A correlation in the repulsive lattice gas on a three-dimensional net with coordination 3 and 4

The infinite net has sites A, B, C and D in each cell (x,y,z). The bonds are A–B, A–B(0,−1,0), A–D(1,0,−1), B–C, C–D, C–D(0,1,0), C–D(0,0,−1) and their translates, where a bare letter means cell 0. Each site holds n = 0 or 1 particles. The Boltzmann weight has a factor (1/3)^(nᵢnⱼ) for each bond and (1/2)^nᵢ for each site. Bound ⟨nᵢnⱼ⟩ on sites A and D(1,0,−1), averaged over the lattice's symmetries, in any periodic Gibbs state.

Bounds are rounded outwards (lower ones down, upper ones up), and the gaps between them come from the printed numbers.

Averaging over lattice symmetries keeps a state Gibbs. In a Gibbs state any finite set of free sites has Boltzmann probabilities given its boundary (the Dobrushin–Lanford–Ruelle equations), but the boundary's distribution is unknown. So any quantity's average lies between its least and greatest conditional mean, and terms that average to zero by symmetry may be added to it first. The tables give these conditional means, with one boundary state for each distinct row of means, and in each ⟨X⟩ is the wanted average.

Let site 0 = C be free, with the boundary 1 = B, 2 = D, 3 = D(0,1,0), 4 = D(0,0,−1). Take X = n₀n₁, Y = n₀ and V = (n₂ + n₃ + n₄)/3. By symmetry ⟨Y⟩ = ⟨V⟩.
boundary | odds 0:1 | X | Y | V | X − (2/17)(Y − V)
0000 | 2:1 | 0 | 1/3 | 0 | −0.039
0001 | 6:1 | 0 | 1/7 | 1/3 | 0.022
0011 | 18:1 | 0 | 1/19 | 2/3 | 0.072
0111 | 54:1 | 0 | 1/55 | 1 | 0.116
1000 | 6:1 | 1/7 | 1/7 | 0 | 15/119
1001 | 18:1 | 1/19 | 1/19 | 1/3 | 0.086
1011 | 54:1 | 1/55 | 1/55 | 2/3 | 0.094
1111 | 162:1 | 1/163 | 1/163 | 1 | 0.123
X is least at 0000, 0001 and two other rows, so ⟨X⟩ ≥ 0. X − (2/17)(Y − V) is greatest at 1000, so ⟨X⟩ ≤ 15/119.

Let sites 0 = D(1,0,−1) and 1 = A be free, with the boundary 2 = C(1,0,−1), 3 = C(1,−1,−1), 4 = C(1,0,0), 5 = B, 6 = B(0,−1,0). Take X = n₀n₁, Y = n₀ and V = (n₂ + n₃ + n₄)/3. By symmetry ⟨Y⟩ = ⟨V⟩.
boundary | odds 00:01:10:11 | X | Y | V | X − (1/141)(Y − V) | X − (2/67)(Y − V)
00000 | 12:6:6:1 | 1/25 | 7/25 | 0 | 0.038 | 53/1675
00001 | 36:6:18:1 | 1/61 | 19/61 | 0 | 0.014 | 0.007
00011 | 108:6:54:1 | 1/169 | 55/169 | 0 | 86/23829 | −0.004
00100 | 36:18:6:1 | 1/61 | 7/61 | 1/3 | 0.018 | 0.023
00101 | 108:18:18:1 | 1/145 | 19/145 | 1/3 | 0.008 | 0.013
00111 | 324:18:54:1 | 1/397 | 55/397 | 1/3 | 0.004 | 0.008
01100 | 108:54:6:1 | 1/169 | 7/169 | 2/3 | 0.010 | 0.025
01101 | 324:54:18:1 | 1/397 | 19/397 | 2/3 | 0.007 | 0.021
01111 | 972:54:54:1 | 1/1081 | 55/1081 | 2/3 | 0.005 | 0.019
11100 | 324:162:6:1 | 1/493 | 7/493 | 1 | 0.009 | 0.031
11101 | 972:162:18:1 | 1/1153 | 19/1153 | 1 | 0.008 | 0.030
11111 | 2916:162:54:1 | 1/3133 | 55/3133 | 1 | 0.007 | 0.030
X − (1/141)(Y − V) is least at 00011, so ⟨X⟩ ≥ 86/23829. X − (2/67)(Y − V) is greatest at 00000, so ⟨X⟩ ≤ 53/1675.

Let sites 0 = B(0,−1,0), 1 = C(0,−1,0) and 2 = A be free, with the boundary 3 = A(0,−1,0), 4 = D(0,−1,0), 5 = D, 6 = D(0,−1,−1), 7 = B, 8 = D(1,0,−1). Take X = n₀n₁, Y = n₁, V = (n₄ + n₅ + n₆ + n₈)/4 and W = n₈. By symmetry ⟨Y⟩ = ⟨V⟩ and ⟨Y⟩ = ⟨W⟩.
boundary | X | Y | V | W | X − (1/50)(Y − V) + (1/167)(Y − W) | X − (2/53)(Y − V) + (1/88)(Y − W)
000000 | 7/211 | 61/211 | 0 | 0 | 0.029 | 0.026
000001 | 19/511 | 145/511 | 1/4 | 1 | 0.032 | 0.028
000010 | 19/511 | 145/511 | 0 | 0 | 0.033 | 0.0297
000011 | 55/1411 | 0.281 | 1/4 | 1 | 0.034 | 0.0296
000100 | 1/73 | 61/511 | 1/4 | 0 | 0.017 | 0.020
000101 | 19/1243 | 0.117 | 1/2 | 1 | 0.018 | 0.020
000110 | 19/1243 | 0.117 | 1/4 | 0 | 0.019 | 0.022
000111 | 55/3439 | 0.115 | 1/2 | 1 | 0.018 | 0.020
001100 | 7/1411 | 61/1411 | 1/2 | 0 | 0.014 | 0.023
001101 | 1/181 | 0.042 | 3/4 | 1 | 0.014 | 0.021
001110 | 1/181 | 0.042 | 1/2 | 0 | 0.015 | 0.023
001111 | 55/9523 | 0.042 | 3/4 | 1 | 0.014 | 0.022
011100 | 7/4111 | 61/4111 | 3/4 | 0 | 0.016 | 0.0296
011101 | 0.002 | 0.014 | 1 | 1 | 0.016 | 0.028
011110 | 0.0019 | 0.0145 | 3/4 | 0 | 0.017 | 0.02982
011111 | 1/505 | 0.014 | 1 | 1 | 0.016 | 0.028
100000 | 7/535 | 169/535 | 0 | 0 | 0.009 | 0.005
100001 | 19/1267 | 0.313 | 1/4 | 1 | 0.010 | 0.005
100010 | 19/1267 | 0.313 | 0 | 0 | 0.011 | 0.007
100011 | 55/3463 | 0.312 | 1/4 | 1 | 0.011 | 0.006
100100 | 1/181 | 0.133 | 1/4 | 0 | 0.009 | 0.011
100101 | 19/3007 | 0.132 | 1/2 | 1 | 0.00848 | 0.010
100110 | 19/3007 | 0.132 | 1/4 | 0 | 0.009 | 0.012
100111 | 55/8227 | 0.131 | 1/2 | 1 | 0.009 | 0.011
101100 | 7/3463 | 0.049 | 1/2 | 0 | 0.011 | 0.020
101101 | 1/433 | 0.048 | 3/4 | 1 | 0.011 | 0.018
101110 | 1/433 | 0.048 | 1/2 | 0 | 0.012 | 0.020
101111 | 0.0024 | 0.0480 | 3/4 | 1 | 0.011 | 0.018
111100 | 7/10051 | 0.017 | 3/4 | 0 | 0.015 | 0.029
111101 | 0.001 | 0.017 | 1 | 1 | 0.015 | 0.027
111110 | 0.001 | 0.017 | 3/4 | 0 | 0.016 | 0.029
111111 | 1/1189 | 0.017 | 1 | 1 | 0.015 | 0.027
X − (1/50)(Y − V) + (1/167)(Y − W) is least at 100101, so ⟨X⟩ ≥ 0.0084. X − (2/53)(Y − V) + (1/88)(Y − W) is greatest at 011110, so ⟨X⟩ ≤ 0.0299.

Using every such identity gives a linear program for the boundary states' probabilities. Each row below adds one set of free sites, which replaces any that it contains. Gaps are relative to |⟨nᵢnⱼ⟩|, which is 0.0207 at the last row's midpoint.
region added | unknowns | ⟨nᵢnⱼ⟩ ≥ | ⟨nᵢnⱼ⟩ ≤ | gap | time
each single site | 18 | 0.004 | 0.032 | 135% | 0.01 s
B(0,−1,0), A | 22 | 0.0178 | 0.0275 | 47% | 0.01 s
D(1,0,−1), A | 30 | 0.0178 | 0.0275 | 47% | 0.01 s
D(0,0,−1), C | 54 | 0.0180 | 0.0257 | 37% | 0.02 s
A, B, A(0,1,0) | 64 | 0.0188 | 0.0256 | 33% | 0.03 s
B(0,−1,0), C(0,−1,0), A | 108 | 0.0193 | 0.0216 | 11% | 0.04 s
B(0,−1,0), A, B, A(0,1,0) | 124 | 0.0197 | 0.0216 | 9.2% | 0.04 s
A, B, A(0,1,0), B(0,1,0), A(0,2,0) | 160 | 0.0197 | 0.0216 | 9.2% | 0.06 s
B(0,−1,0), A, B, A(0,1,0), B(0,1,0), A(0,2,0) | 224 | 0.0197 | 0.0216 | 9.2% | 0.1 s
A, B, A(0,1,0), B(0,1,0), A(0,2,0), B(0,2,0), A(0,3,0) | 360 | 0.0197 | 0.0216 | 9.2% | 0.6 s

In row 9, the range is [0.0006, 0.0390] from one region and its own symmetries alone, [0.0178, 0.0277] with identities between single sites and [0.0197, 0.0216] with those between pairs. With the weight (1/3)^(nᵢnⱼ) changed to w^(nᵢnⱼ), row 9 gives [0.0059, 0.0073] at w = 1/8, [0.0103, 0.0120] at w = 1/5, [0.0347, 0.0362] at w = 1/2 and [0.0538, 0.0548] at w = 2/3.